The best shape of cluster for the Kondo–Hubbard model on the square lattice of coupled ladders at n = 1/2

Spin-½ electrons move on an infinite two-dimensional lattice with sites A and B in each cell. Each site i also has a localized spin ½, labelled i′. Each cell's bonds, with the far end's cell offset in brackets, are of three types:
  α (in ladders): A–B, with t = 1
  β (in ladders): A–A(0,1), B–B(0,1), with t = 1
  γ (between ladders): B–A(1,0), with t = 0.5
Each site has four bonds.

  H = −Σ_bonds t T_ij + Σ_sites [U d_i + J_K S_i·S_i′],

with T_ij = Σ_σ (c†_iσ c_jσ + h.c.), n_i = n_i↑ + n_i↓, d_i = n_i↑ n_i↓ and S_i the spin at i. Here U = 1 and J_K = 4. There are n = 1/2 electrons per site, or 1 per cell, and e is the ground-state energy per site.

Which of these clusters of four sites gives the highest lower bound on e? Sites are named by position, so B10 is site B of cell (1,0).
  (a) A00 B00 A01 A10
  (b) A01 B01 A10 A11
  (c) A00 B00 B01 A11
  (d) A00 B00 B01 A10

Bounds are rounded outwards (lower ones down, upper ones up), and a tiny safety margin can shift even round values. Gaps come from the printed numbers.

Averaging a ground state over the lattice's symmetries keeps its energy and gives equivalent terms equal means. All sites are equivalent. So if a cluster operator h has the same total coefficient, for each type of term, as one cell of H − μ Σ n_i, then 2e − μ = ⟨h⟩, which is at least the lowest level λ of h over all sectors of particle number and Sᶻ. Each bound has its own best μ, and a cluster's means refer to a mixture of the lowest states of h with the right density. A cell has one α bond, two β bonds and one γ bond, so with the sites numbered as listed, equal weights are:
cluster | bonds | shape | weight of a bond (α, β, γ) | of a site
(a) | α 12, β 13, γ 24 | path | 1, 2, 1 | 1/2
(b) | α 12, β 34, γ 24 | path | 1, 2, 1 | 1/2
(c) | α 12, β 23, γ 34 | path | 1, 2, 1 | 1/2
(d) | α 12, β 23, γ 24 | star | 1, 2, 1 | 1/2

Upper bounds come from trial states. Uncorrelated sites, filled at random so as to minimize just the on-site terms, have energy −1.5. A Fermi sea among frozen local spins (hardly any net spin) gives e ≤ −1.3546. Separate strips holding 3/4 of the bonds, in matrix-product states of bond dimension 120, give e ≤ −2.0405. A gap is the distance from a lower bound to −2.0405, relative to the energy −1.5 + 2.0405 = 0.5405 gained over the uncorrelated sites.

Each bound is at its best μ. N lists the particle numbers in one optimal mixture, with uncertified probabilities.
cluster | equal weights | optimized weights | gap | N | seconds
(a) | −2.6482 | −2.5709 | 98% | 2 (0.995), others (0.005) | 0.3
(b) | −2.7219 | −2.7066 | 123% | 2 | 0.3
(c) | −2.6276 | −2.4967 | 84% | 2 | 0.4
(d) | −2.6084 | −2.4335 | 73% | 2 | 0.4

Cluster (d) is best either way. Reweighting helps (d) most, by 0.1749.

The weights of (b), at μ = −3.57, round to
  h = −T_12 − 2 T_34 − 0.5 T_24 + 1.31 S_1·S_1′ + 1.39 S_2·S_2′ + 2.59 S_3·S_3′ + 2.71 S_4·S_4′ − 1.93 d_1 + 2.57 d_2 − 1.23 d_3 + 2.59 d_4 + 1.22 n_1 + 1.31 n_2 + 2.25 n_3 + 2.36 n_4.
With 0, 1, 2, … electrons the lowest levels are about 0.00, −1.33, −1.843, −1.841, −1.18, −0.01, 3.51, 8.60, 16.28. The proved minimum gives e ≥ [−1.8433 − 3.57]/2 ≥ −2.7067. A separate certificate, not shown, has less rounded coefficients, and its own minimum over all particle numbers gives −2.7066.

The weights of (c), at μ = −3.53, round to
  h = −T_12 − 2 T_23 − 0.5 T_34 + 1.04 S_1·S_1′ + 3.46 S_2·S_2′ + 2.98 S_3·S_3′ + 0.52 S_4·S_4′ + 0.4 d_1 + 1.53 d_2 + 0.9 d_3 − 0.83 d_4 + 0.93 n_1 + 3.04 n_2 + 2.58 n_3 + 0.51 n_4.
The levels are about 0.00, −1.434, −1.463, −1.417, −1.19, −0.07, 2.24, 7.83, 16.12. The proved minimum gives e ≥ [−1.4633 − 3.53]/2 ≥ −2.4967.

For (d), at μ = −3.32, h is the sum over rows of the coefficient times the average of the operators.
operators | equal share | mean at equal shares (uncertified) | optimized coefficient, rounded
S_i·S_i′, total 8:
  S_1·S_1′ | 1/4 | −0.41 | 0.75
  S_2·S_2′ | 1/4 | −0.19 | 4.27
  S_3·S_3′ | 1/4 | −0.40 | 2.96
  S_4·S_4′ | 1/4 | −0.03 | 0.02
d_i, total 2:
  d_1 | 1/4 | 0.01 | 1.43
  d_2 | 1/4 | 0.08 | 0.95
  d_3 | 1/4 | 0.04 | −1.1
  d_4 | 1/4 | 0.0002 | 0.72
n_i, total 6.64:
  n_1 | 1/4 | 0.58 | 0.55
  n_2 | 1/4 | 0.66 | 3.61
  n_3 | 1/4 | 0.70 | 2.47
  n_4 | 1/4 | 0.06 | 0.01
The terms that leave no choice add −T_12 − 2 T_23 − 0.5 T_24.
The levels are about 0.00, −1.544, −1.550, −1.540, −0.91, 0.10, 2.69, 6.75, 15.28. The proved minimum gives e ≥ [−1.5501 − 3.32]/2 ≥ −2.4351. A separate certificate with less rounded coefficients gives −2.4335. Equal weights let ⟨n_3⟩ exceed ⟨n_4⟩ by 0.64, and the optimum brings both to about 0.50.

The gap 0.3930 of (d) splits among the terms of H by the difference of their uncertified means:
term | coefficient per site | mean in the bound | in the best trial state | part of the gap
T_ij on α bonds | −0.5 | 0.5311 | 0.4520 | 0.040
T_ij on β bonds | −1 | 0.8036 | 0.4416 | 0.362
T_ij on γ bonds | −0.25 | 0.3485 | 0.0000 | 0.087
S_i·S_i′ | 4 | −0.3211 | −0.3444 | −0.093
d_i | 1 | 0.0073 | 0.0047 | −0.003

Two shapes can share H, each adding its own λ. Pairing (d) with (a), (b) or (c) gains nothing at this precision.

Result: −2.4335 ≤ e ≤ −2.0405, a gap of 73%. The lower bound comes from the separate certificate for cluster (d).

With J_K and U set to zero, the optimized bounds become (a) −1.7501, (b) −1.7501, (c) −1.7501 and (d) −1.7501, so now (a), (b), (c) and (d) tie for best.